Is the CCSD density matrix that of any state? Phosphorus pentafluoride (PF₅) with P–F1 and P–F4 and P–F5 at 1.9 Å, (8e, 8o)

The model geometry is D3h, with these bond lengths in Å: P–F1, P–F4, P–F5 1.56; P–F2, P–F3 1.59. From there P–F1, P–F4 and P–F5 are set to 1.9 Å, the pieces moving rigidly. H is the Coulomb Hamiltonian of 8 electrons in the 8 natural orbitals of a ¹A₁ CASSCF/6-31G solution, with 26 inner orbitals (12 a₁, 2 a₂, 6 b₁, 6 b₂) kept full. This finite model is defined by its integrals in double precision, and its lower bounds say nothing about the continuum.

Orbitals (C2v labels; main atomic weights):
1 (b₁): σ(P–F2, P–F3); F2/F3 2p 77%, P 3p 21%
2 (a₁): σ(P–F); F1/F4/F5 2p 62%, F2/F3 2p 20%
3 (a₁): σ(P–F1); F1 2p 50%, F4/F5 2p 25%
4 (b₂): σ(P–F4, P–F5); F4/F5 2p 75%, P 3p 21%
5 (a₁): σ*(P–F); P 3s 41%, F1/F4/F5 2p 35%
6 (a₁): σ*(P–F1); P 3p 57%, F1 2p 15%, non-valence 12%
7 (b₂): σ*(P–F4, P–F5); P 3p 57%, F4/F5 2p 23%, non-valence 12%
8 (b₁): σ*(P–F2, P–F3); P 3p 53%, F2/F3 2p 18%, non-valence 19%

The determinant Φ with occupations |22220000⟩ lies at −837.6242 hartree. E is H's lowest singlet eigenvalue, in millihartree (mEh) from there, and −E will be called the correlation energy. Which positivity conditions do the CCSD moments break, and does that take the CCSD energy below E?

Energy bounds are rounded outwards (lower ones down, upper ones up), and the Hartree–Fock, MP2, CCSD and CCSD(T) energies towards E. The bounds' gaps, and the percentages that follow, come from the printed numbers.

⟨H⟩ is linear in the one- and two-electron density matrices (the moments), so its minimum under conditions that every state obeys is a lower bound, here certified in interval arithmetic. The minimizing moments are called the optimum. With annihilators a, occupations n = a†a and their total N, ⟨B†B⟩ ≥ 0 for any linear combination B of monomials aa (D), a†a† (Q) or a†a (G). For aaa (T1) or a†aa (T2), the three-electron terms cancel in ⟨B†B + BB†⟩ ≥ 0. The moments are spin-invariant, and obey the sum rules ⟨X(N − 8)⟩ = ⟨XS_z⟩ = 0 for X = 1 or a†a.

Full CI (492 ¹A₁ functions) gives a state Ψ with the leading weights |22220000⟩ 0.888, |21211010⟩ 0.017, |21121100⟩ 0.017, |20222000⟩ 0.0088, |22020200⟩ 0.0076, |22200020⟩ 0.0076. Ψ proves E ≤ −129.824 and is numerically exact, so a lower bound's gap to that is its own slack. MP2, CCSD (iterated from the CISD amplitudes) and CCSD(T) are floating-point values for the same H, on the restricted Hartree–Fock solution that Φ relaxes to. Its HOMO–LUMO gap is 0.72 hartree. In mEh from Φ, it lies at −1.322, MP2 at −82.767, CCSD at −128.984 and CCSD(T) at −129.741.

The CCSD moments are symmetrized matrix elements between its left (Λ) and right states. They obey the sum rules and give its energy, but since the two states differ, squares need not be positive. Like the optima, they are uncertified. In this selection, n with no arrow counts both spins, and S is an orbital's spin.
rounded mean of | Ψ | CCSD | DQG+T1+T2 | DQG
n₁ | 1.990 | 1.991 | 1.990 | 1.982
n₂ | 1.927 | 1.926 | 1.926 | 1.919
n₃, n₄ | 1.926 | 1.927 | 1.926 | 1.926
n₅ | 0.103 | 0.101 | 0.104 | 0.107
n₆, n₇ | 0.059 | 0.059 | 0.060 | 0.062
n₈ | 0.009 | 0.009 | 0.009 | 0.017
a†₅↑a†₅↓a₂↓a₂↑ | −0.093 | −0.095 | −0.094 | −0.089
a†₆↑a†₆↓a₃↓a₃↑ | −0.090 | −0.090 | −0.090 | −0.108
a†₅↑a†₅↓a₃↓a₃↑ | −0.081 | −0.079 | −0.081 | −0.084
S₅·S₆ | −0.019 | −0.019 | −0.019 | −0.019
S₂·S₃ | −0.016 | −0.017 | −0.016 | −0.012

An eigenvalue is the least value of a condition's mean square over B with coefficients of norm 1. For the CCSD moments:
condition | eigenvalue | its operator B
D | −0.00026 | 0.69 a₆↓a₆↑ + 0.69 a₇↓a₇↑ − 0.20 a₅↓a₅↑ + …
Q | −0.00007 | 0.93 a†₂↑a†₂↓ − 0.35 a†₁↑a†₁↓ + …
G | −0.00020 | 0.54 a†₂↑a₆↑ + 0.54 a†₂↓a₆↓ + 0.32 a†₃↑a₆↑ + 0.32 a†₃↓a₆↓ + 0.32 a†₄↑a₇↑ + …
T1 | above −10⁻⁵ | –
T2 | −0.00075 | 0.35 n₆↓a₅↑ + 0.35 n₇↓a₅↑ + 0.30 n₅↓a₅↑ + 0.21 n₆↑a₅↑ + 0.21 n₇↑a₅↑ + …

CCSD violates D, for example on orbitals 5 [σ*(P–F)] and 6 [σ*(P–F1)]. For B = a₆↑a₅↑, B†B = n₅↑n₆↑ has the mean 0.001454 in Ψ, but −0.000006 in CCSD.

CCSD violates Q, for example on orbitals 2 [σ(P–F)] and 3 [σ(P–F1)]. For B = a†₂↑a†₃↑, B†B = (1−n₂↑)(1−n₃↑) = 1 − n₂↑ − n₃↑ + n₂↑n₃↑ has the mean 0.001244 in Ψ, but −0.000005 in CCSD.

CCSD violates G, for example on orbitals 2 [σ(P–F)], 3 [σ(P–F1)], 5 [σ*(P–F)] and 6 [σ*(P–F1)]. Take B₁ = a†₅↑a₃↓, B₂ = a†₃↑a₅↓ and B₃ = a†₂↑a₆↓.
rounded mean of | Ψ | CCSD
B₁†B₁ = n₃↓(1−n₅↑) = n₃↓ − n₃↓n₅↑ | 0.927859 | 0.928022
B₂†B₂ = (1−n₃↑)n₅↓ = n₅↓ − n₃↑n₅↓ | 0.016656 | 0.015106
B₃†B₃ = (1−n₂↑)n₆↓ = n₆↓ − n₂↑n₆↓ | 0.009076 | 0.008280
B₁†B₂ = a†₃↓a₅↑a†₃↑a₅↓ = −a†₃↑a†₃↓a₅↓a₅↑ | 0.080582 | 0.078823
B₁†B₃ = a†₃↓a₅↑a†₂↑a₆↓ = −a†₂↑a†₃↓a₆↓a₅↑ | −0.067032 | −0.066742
B₂†B₃ = a†₅↓a₃↑a†₂↑a₆↓ = −a†₂↑a†₅↓a₆↓a₃↑ | −0.010826 | −0.011096
For B = B₁ + 32B₂ + 50B₃, the last column gives ⟨B†B⟩ = 0.928022 + 1024×0.015106 + 2500×0.008280 + 64×0.078823 − 100×0.066742 − 3200×0.011096 = −0.040162, against 4.484451 in Ψ.

The lower bounds L are:
conditions | L | gap over −E | seconds
DQ | −238.321 | 84% | 0.2
DQG | −142.351 | 9.6% | 0.3
DQG+T1 | −133.335 | 2.7% | 0.7
DQG+T1+T2 | −130.022 | 0.15% | 3.7
Each comes with an identity ⟨H⟩ − L = a sum of squares, which holds for any moments that obey the sum rules. Split by condition, the certificates found give, in mEh:
certificate | moments | D | Q | G | T1 | T2 | rounding | ⟨H⟩ − L
DQ | Ψ | 58.474 | 50.023 | – | – | – | 0.000 | 108.497
DQ | CCSD | 58.947 | 50.390 | – | – | – | 0.000 | 109.337
DQG | Ψ | 2.717 | 2.236 | 7.573 | – | – | 0.001 | 12.527
DQG | CCSD | 2.651 | 2.349 | 8.367 | – | – | 0.000 | 13.367
DQG+T1 | Ψ | 0.222 | 0.101 | 0.845 | 2.342 | – | 0.001 | 3.511
DQG+T1 | CCSD | 0.195 | 0.260 | 1.297 | 2.599 | – | 0.000 | 4.351
DQG+T1+T2 | Ψ | 0.005 | 0.027 | 0.024 | 0.000 | 0.141 | 0.001 | 0.198
DQG+T1+T2 | CCSD | 0.016 | 0.089 | 0.049 | 0.000 | 0.885 | −0.001 | 1.038

CCSD is at least 0.840 mEh above E (about 0.65% of −E), although no state has its moments. CCSD(T) is at least 0.083 mEh above E (about 0.064% of −E). MP2 is at least 47.057 mEh above E (about 36% of −E).